Bounds on the spin states of a dimer of σ-bonded four-orbital ions with two electrons

The cluster has eight orbitals and two electrons, with model parameters in eV:
- ion A: orbitals σ, a, b and c at ε = 0; U = 2.5, J = 0.5
- ion B: orbitals σ, a, b and c at ε = −0.5; U = 2.5, J = 0.5
Each atom has Σ εᵢnᵢ + U Σ nᵢ↑nᵢ↓, plus Kanamori's (U − 5J/2)nᵢnⱼ − 2J Sᵢ·Sⱼ + J(c†ᵢ↑c†ᵢ↓cⱼ↓cⱼ↑ + h.c.) for each pair of its orbitals. The hopping −t Σσ (c†ᵢσ cⱼσ + h.c.) has t = 0.2 for A(σ)–B(σ).

E(S) is this finite model's lowest energy with total spin S, measured from −0.5 eV, the rounded minimum without hopping. Which spin is lowest, and how much of the Hilbert space does a proof need?

Bounds are rounded outwards (lower ones down, upper ones up, after a tiny safety margin that can shift even round values). Unless stated otherwise, differences and percentages come from the printed numbers, and those marked ≤ are rounded up.

Write n(s) for an atom with n electrons and spin s. The atomic multiplets used below are
- A: 0(0) at 0; 1(1/2) at 0; 2(0) at 2 and 4
- B: 0(0) at 0; 1(1/2) at −0.5; 2(1) at 0; 2(0) at 1 and 3

Sort the states of spin S into classes by the multiplet on each atom. If a state's parts have lengths xₖ, then ⟨H⟩ ≥ Σ fₖxₖ² − 2Σ τₖₗxₖxₗ, where fₖ is class k's atomic energy and τₖₗ, for l < k, is the norm of the hopping between two classes. So this comparison matrix's lowest eigenvalue bounds E(S) from below. H also conserves the parity of the electron count in each of {A(σ), B(σ)}, A(a), A(b), A(c), B(a), B(b) and B(c), so each parity sector can have its own matrix, and E(S) is at least the least of their bounds. Numerically a lowest state lies in (even, even, even, even, even, even, even) for S = 0 and (odd, even, even, even, even, odd, even) for S = 1. There the matrix has five classes for S = 0 and two classes for S = 1.

class | A B | f | τ to earlier rows, S = 0 | τ to earlier rows, S = 1 | x² at the bound, S = 0 | true weight
1 | 1(1/2) 1(1/2) | 0 | – | – | 0.965 | 0.965
2 | 0(0) 2(1) | 0.5 | no such state | 0.200 to 1 | – | –
3 | 0(0) 2(0) | 1.5 | 0.245 to 1 | no such state | 0.023 | 0.023
4 | 2(0) 0(0) | 2.5 | 0.245 to 1 | no such state | 0.009 | 0.009
5 | 0(0) 2(0) | 3.5 | 0.141 to 1 | no such state | 0.002 | 0.002
6 | 2(0) 0(0) | 4.5 | 0.141 to 1 | no such state | 0.0009 | 0.0009

With their entries unrounded, the matrices' lowest eigenvalues are at least −0.07149 and −0.07016. Next, keep all states below a cut in f. Alone they give an upper bound. Keeping their coupling to the rest, whose own block is replaced by floors from its comparison matrix, gives a lower bound. For S = 0 the cuts keep 16 and 34 of 36 states. The last row is a verified diagonalization, and the others took 0.06 s in all.

method | E(0) | E(1)
classes by charge alone | ≥ −0.0816 | ≥ −0.0927
classes by multiplet | ≥ −0.0715 | ≥ −0.0927
classes by multiplet and parity | ≥ −0.0715 | ≥ −0.0702
cut at 1 eV | [−0.0715, 0.0001] | [−0.0702, −0.0701]
cut at 3 eV | [−0.0715, −0.0618] | [−0.0702, −0.0701]
all states | [−0.07149, −0.07148] | [−0.07016, −0.07015]

For S = 0 the multiplet bound in the sector shown is tight to 10⁻⁶ eV before rounding. The ground state is a singlet, and the triplet is 1.32 to 1.34 meV higher. Given its upper bound, the rows down to classes by multiplet and parity already exclude the other spin shown.

With every hopping scaled, the bound by multiplet and parity and a numerical eigenvector give these brackets.

factor | E(0) | E(1) | width/|E(0)|
0.25 | [−0.00463, −0.00462] | [−0.00496, −0.00495] | –
0.5 | [−0.01837, −0.01836] | [−0.01926, −0.01925] | ≤0.06%
1.5 | [−0.15444, −0.15443] | [−0.14052, −0.14051] | ≤0.01%
2 | [−0.26126, −0.26125] | [−0.22170, −0.22169] | ≤0.01%